Closed-form bounds for a benzenoid C₃₃H₁₉ radical of eight rings in the Hubbard model

The molecule is C₃₃H₁₉, with the SMILES [CH]1c2ccccc2-c2c3ccccc3cc3c2c1cc1c2ccccc2c2ccccc2c31. Its 33 carbons, numbered in that order, have one π orbital each, and the 40 bonds are 1–2–…–33, 1–18, 2–7, 8–17, 9–14, 16–33, 20–33, 21–26 and 27–32. The Hamiltonian is H = −t Σ hᵢⱼ + U Σ nᵢ↑nᵢ↓, where hᵢⱼ = Σσ (c†ᵢσ cⱼσ + h.c.) hops along a bond. Here t = 1 and U = 2.4, so energies are in units of t.

We bracket E₀, the lowest energy of this finite lattice model with 33 π electrons, from the bond graph and its spectrum. Working figures are rounded, while bounds come from interval arithmetic.

Bounds are rounded outwards (lower ones down, upper ones up), and working figures to the nearest. Gaps and percentages come from the printed bounds.

The graph is bipartite, with the 17 atoms 1, 3, 5, 7, 9, 11, 13, 15, 17, 19, 21, 23, 25, 27, 29, 31 and 33 on one sublattice and 16 on the other, so by Lieb's theorem the ground state has spin 1/2. Its adjacency matrix A has one zero eigenvalue, and the others are ±x, where y = x² solves y¹⁶ − 40y¹⁵ + 719y¹⁴ − … + 8138 = 0. So x = 2.64837, 2.43712, 2.15178, 1.99945, 1.97065, 1.59859, 1.55199, 1.38051, 1.30855, 1.19920, 1.13824, 1, 0.91736, 0.75087, 0.72041 and 0.54303. Dropping the repulsion gives E₀ ≥ −2Σx ≥ −46.633.

At half filling the repulsion equals 1.2Σ(nᵢ − 1)². Shared equally among each atom's bonds, it leaves 40 dimers, whose lowest states are singlets at w/2 − √(w²/4 + 4), with w the mean of 2.4/degree over the two ends.

degrees | bonds | w | energy ≥
2 and 2 | 12 | 6/5 | −1.4881
2 and 3 | 14 | 1 | −1.5616
3 and 3 | 14 | 4/5 | −1.6397

These add up to −62.6754, worse than dropping the repulsion. Give each atom all of its repulsion and half of each hop. Its d neighbours act as one orbital with hopping √d/2, so that star's lowest energy is 0.6 − √(0.36 + d). With 19 of degree 2 and 14 of degree 3, E₀ ≥ −19×0.9363 − 14×1.2331 = −35.0531.

Langer and Mattis's bound splits H − 19.8 by spin, into two copies of Tσ + 0.6Σsᵢ(nᵢσ − ½), where Tσ is one spin's hopping and sᵢ = 2nᵢ,−σ − 1 = ±1 is conserved. With s the diagonal matrix of those signs, each is at least −½tr√(A² + 0.36 − 0.6(As + sA)). Changing sign on one sublattice reverses only the last term, so by concavity it can be dropped:
E₀ ≥ 19.8 − tr√(A² + 0.36) ≈ 19.8 − 2(2.7155 + 2.5099 + 2.2339 + 2.0875 + 2.0600 + 1.7075 + 1.6639 + 1.5053 + 1.4395 + 1.3409 + 1.2867 + 1.1662 + 1.0962 + 0.9611 + 0.9375 + 0.8092) − 0.6 = −31.8416, and the certified bound is E₀ ≥ −31.842.

For upper bounds, let the two spins fill the negative levels of −A with opposite staggered potentials ±Δ. At Δ = 0.4, with ω = √(x² + Δ²), each eigenvalue ±x contributes −x²/ω to the hopping energy and Δ/ω to the total staggered moment.

x | eigenvalues | ω | x²/ω | Δ/ω
2.64837 | 2 | 2.6784 | 2.6187 | 0.1493
2.43712 | 2 | 2.4697 | 2.4050 | 0.1620
2.15178 | 2 | 2.1886 | 2.1156 | 0.1828
1.99945 | 2 | 2.0391 | 1.9606 | 0.1962
1.97065 | 2 | 2.0108 | 1.9313 | 0.1989
1.59859 | 2 | 1.6479 | 1.5508 | 0.2427
1.55199 | 2 | 1.6027 | 1.5029 | 0.2496
1.38051 | 2 | 1.4373 | 1.3260 | 0.2783
1.30855 | 2 | 1.3683 | 1.2514 | 0.2923
1.19920 | 2 | 1.2642 | 1.1375 | 0.3164
1.13824 | 2 | 1.2065 | 1.0738 | 0.3315
1.00000 | 2 | 1.0770 | 0.9285 | 0.3714
0.91736 | 2 | 1.0008 | 0.8409 | 0.3997
0.75087 | 2 | 0.8508 | 0.6627 | 0.4701
0.72041 | 2 | 0.8240 | 0.6298 | 0.4854
0.54303 | 2 | 0.6744 | 0.4373 | 0.5931
0.00000 | 1 | 0.4000 | 0.0000 | 1.0000

The hopping energy is −44.7456, and the moment per atom is m = 0.32847. Each atom's double occupancy is (1 − mᵢ²)/4, and uneven moments only lower the total, so this spin-density wave's repulsion is at most 19.8(1 − m²) ≈ 17.6637, and E₀ ≤ −27.081. A self-consistent unrestricted determinant reaches −27.137, with |n↑ − n↓| = 0.48 (1), 0.47 (19), 0.46 (15), 0.37 (3), 0.36 (13), 0.34 (6, 10), 0.33 (5, 33), 0.32 (4, 11, 31), 0.31 (12), 0.30 (8, 22, 28), 0.29 (25, 29), 0.28 (20, 24, 30), 0.27 (16, 18, 23), 0.26 (7), 0.25 (2, 9, 17), 0.24 (14, 27) and 0.23 (21, 26, 32) on the atoms in brackets.

A product of singlets puts the six-electron ground state on the hexagons {2, 3, 4, 5, 6, 7}, {9, 10, 11, 12, 13, 14}, {16, 17, 18, 19, 20, 33}, {21, 22, 23, 24, 25, 26} and {27, 28, 29, 30, 31, 32} (at most −4.9928 each), and leaves one electron on each of atoms 1, 8 and 15. The other 10 bonds average to zero, so E₀ ≤ −24.963.

With the unrestricted determinant, −31.842 ≤ E₀ ≤ −27.137, a gap of 17% of that state's binding energy from separate atoms. The ground state is also a trial state at any other U′, with energy E₀ + (U′ − 2.4)D, where D = Σ⟨nᵢ↑nᵢ↓⟩. Langer and Mattis's bound is −46.633 at U′ = 0 and −19.335 at U′ = 6.5, so (−19.335 + 27.137)/4.1 ≤ D ≤ (−27.137 + 46.633)/2.4. The mean double occupancy D/33 therefore lies between 0.057 and 0.247.